Saturation field of competing exchange on the prismatic pentagonal lattice, J = (−1, 1, 1)

Spins 1/2 sit on the infinite prismatic pentagonal lattice (the dual of the tiling 3³.4²). Its 2D cell has three sites (A, B1, B2), and B2(−1,0) is B2 shifted by (−1,0) cells. Each cell's five bonds form three symmetry classes:
class 1, J₁ = −1: B1–B2, B1–B2(−1,0) (making chains)
class 2, J₂ = 1: A–B1, A–B2(0,−1) (making three-site paths)
class 3, J₃ = 1: A–A(1,0) (making chains)
H = Σ J Sᵢ·Sⱼ − h Σ Sᶻᵢ counts each bond once, with ħ = 1. Bound h*, the least h at which the fully polarized state is a ground state.

Bounds are rounded outwards (lower ones down, upper ones up). Gaps come from the printed bounds.

Let p₁, p₂, p₃ average the singlet projector Π = 1/4 − S·S by class, and n average ν = 1/2 − Sᶻ. A cell's energy exceeds the polarized state's by 2p₁ − 2p₂ − p₃ + 3hn. Since 0 ≤ Πᵢⱼ ≤ νᵢ + νⱼ, and the antiferromagnetic couplings sum to 4 at A and 1 at B1, h* ≤ 4.

Give a magnon, or one flipped spin, the amplitudes u = 7, −1, −1 on A, B1, B2, changing sign with each step along the first axis. A bond's Π is then (Δu)²/2, and by class Σ(Δu)² is 4, 2 × 8² = 128 and 196. So h* ≥ (−4 + 128 + 196)/(2 × 51) = 160/51 > 3.137.

A search for compact bound states of two, three or four magnons found none that beats one magnon.

Spread the coefficients of 2p₁ − 2p₂ − p₃ + 3hn over a cluster to make an operator W, perhaps with added terms whose weights cancel over equivalent places. If W ≥ 0, then summing its symmetry copies shows that no state lies below the polarized one, so h* ≤ h. Here are four of 36 clusters tried with tuned weights, each the best trade-off of bound and simplicity in its size range, except III, picked as a weaker contrast:
I, B1 with two of its three neighbours and two further sites: B1, B2, B2(−1,0), A(0,1), A(−1,1)
II, a class-3 bond with four of its six neighbours and two further sites: A, A(1,0), B1, B1(1,0), B2(0,−1), B2(1,−1), B2, B1(1,−1)
III, A with its four neighbours and four further sites: A, B1, B2(0,−1), A(1,0), A(−1,0), B2, B1(0,−1), B2(−1,0), B1(1,−1)
IV, a class-3 bond with four of its six neighbours and six further sites: A, A(1,0), B1, B1(1,0), B2(0,−1), B2(1,−1), B2, B1(1,−1), B1(0,−1), B2(1,0), B2(−1,0), B1(2,−1)
The table has the best h at which a search by Newton's method certified each, to 0.001, with the number of free weights in brackets.
cluster | sites | equal weights | tuned weights | added pair terms | added three-site terms | gap relative to 3.137 | seconds
I | 5 | 3.233 | 3.141 (1) | none free | none free | 0.13% | 0.5
II | 8 | 3.233 | 3.141 (1) | none free | none free | 0.13% | 3
III | 9 | 5.569 | 3.187 (2) | 3.141 (4) | 3.141 (8) | 0.13% | 4
IV | 12 | 3.381 | 3.141 (3) | 3.138 (13) | not run | 0.032% | 9

At h = 3.15, number the sites of I from 1 to 5 and share out these weights evenly:
Π, class 1, total 2: 2 over 1–2, 1–3
Π, class 2, total −2: −2 over 2–4, 3–5
Π, class 3, total −1: −1 over 4–5
ν, A sites, total 3.15: 3.15 over 4, 5
ν, B sites, total 6.3: −0.8 over 1; 7.1 over 2, 3
With 1 to 5 flipped spins, W's lowest levels are 0.0045, 0.058, 1.8, 5.6, 9.4. Interval Cholesky factorization proves W ≥ 0.0044 outside the polarized state, where it vanishes, so h* ≤ 3.15. The table's 3.141 comes from a separate certificate at that h, with the weights tuned to seven decimals.

The best upper bound is the table's entry for IV with added pair terms, whose certificate isn't printed. So 3.137 ≤ h* ≤ 3.138. The two sides are only 0.001 apart.